Stability against breakup of charges (+4, +1, −2, −3) of masses (5, 5, 1, 1)

Four point charges move in continuous three-dimensional space, with H = Σ pᵢ²/2mᵢ + Σᵢ<ⱼ qᵢqⱼ/rᵢⱼ and ħ = 1. Particles 1 to 4 have charges +4, +1, −2, −3 and masses 5, 5, 1, 1. E is the bottom of the spectrum, at zero total momentum. Labels such as 13 name groups of particles. Is there a bound state, and by how much?

All bounds are rounded outwards (lower ones down, upper ones up). Percentages come from the printed numbers and, except the first trial function's, are rounded down.

By the HVZ theorem the continuum starts at the lowest breakup into two fragments. A trial energy proves binding only against lower bounds on those. A fragment with no attraction counts as 0, and a pair with attraction −g/r and ν = 1/mᵢ + 1/mⱼ has −g²/(2ν). Triples are bounded below by a verified local energy (Barta) or by their pairs. Upper bounds come from Gaussians or from their own breakups. Rounded outwards:
13: g = 8, ν = 1.2, energy [−26.667, −26.666]
14: g = 12, ν = 1.2, energy −60
23: g = 2, ν = 1.2, energy [−1.667, −1.666]
24: g = 3, ν = 1.2, energy −3.75
123: [−26.721, −26.666], not shown to be below its pair 13
124: [−60.082, −60.000], not shown to be below its pair 14
134: [−63.102, −62.928], at least 4.8% below its pair 14
234: [−3.760, −3.750], not shown to be below its pair 24

The breakups are:
fragments | their charges | energy
134 + 2 | −1, +1 | [−63.102, −62.928]
14 + 23 | +1, −1 | [−61.667, −61.666]
124 + 3 | +2, −2 | [−60.082, −60.000]
13 + 24 | +2, −2 | [−30.417, −30.416]
123 + 4 | +3, −3 | [−26.721, −26.666]
234 + 1 | −4, +4 | [−3.760, −3.750]
12 + 34 | +5, −5 | 0
The lowest is 134 + 2. If the lowest breakup has oppositely charged fragments, their 1/r tail binds them. Here every breakup is of that type. So the system is bound whatever a trial function gives.

A first trial function is exp(−Σ aᵢⱼrᵢⱼ²), with a₁₃ = 0.83, a₁₄ = 28, a₂₃ = 0.43, a₂₄ = 0.17 and the rest zero. Its kinetic energy is (3/2)Σaν ≈ (3/2)(0.83 × 1.2 + 28 × 1.2 + 0.43 × 1.2 + 0.17 × 1.2) ≈ 53.0. Each ⟨1/r⟩ is √(8/(πΩ)), where Ω is the pair's resistance in a network of conductances aᵢⱼ: Ω₁₂ = 2.211, Ω₁₃ = 1.051, Ω₁₄ = 0.03558, Ω₂₃ = 1.753, Ω₂₄ = 2.220, Ω₃₄ = 1.078. The potential energy is 4 × 1.073 − 8 × 1.557 − 12 × 8.460 − 2 × 1.205 − 3 × 1.071 + 6 × 1.537 ≈ −106.1. The total, about −53.1, is 16% short of −63.102.

Sums of such Gaussians, with every aᵢⱼ locally optimized as a random search adds terms, under a growing cap on their widths, give in ball arithmetic the upper bounds U. Margins are relative, and rounded down.
Gaussians | U | margin below −63.102 | below −62.928 (no proof) | seconds
1 | −53.1 | −15.9% | −15.7% | 0.02
3 | −61.9 | −1.91% | −1.64% | 0.08
8 | −63.3 | 0.313% | 0.591% | 0.2
20 | −63.761 | 1.04% | 1.32% | 0.8
60 | −63.888 | 1.24% | 1.52% | 2.4
200 | −63.900 | 1.26% | 1.54% | 10

U first passes −63.102 with eight Gaussians. The system is bound, by at least 0.798. A separate splitting of H into triples gives E ≥ −64.84, so the binding energy is at most 1.92.

In the last trial state (⟨1/r⟩ is rounded so as to raise the energy, and ⟨r⟩ is uncertified):
pairs | qᵢqⱼ | ⟨1/r⟩ | ⟨r⟩ | ⟨r⟩ of the pair alone
12 | +4 | 1.4689 | 0.869 | –
13 | −8 | 3.1750 | 0.527 | 0.225
14 | −12 | 9.6806 | 0.157 | 0.150
23 | −2 | 1.6415 | 0.869 | 0.900
24 | −3 | 1.4802 | 0.879 | 0.600
34 | +6 | 2.6029 | 0.560 | –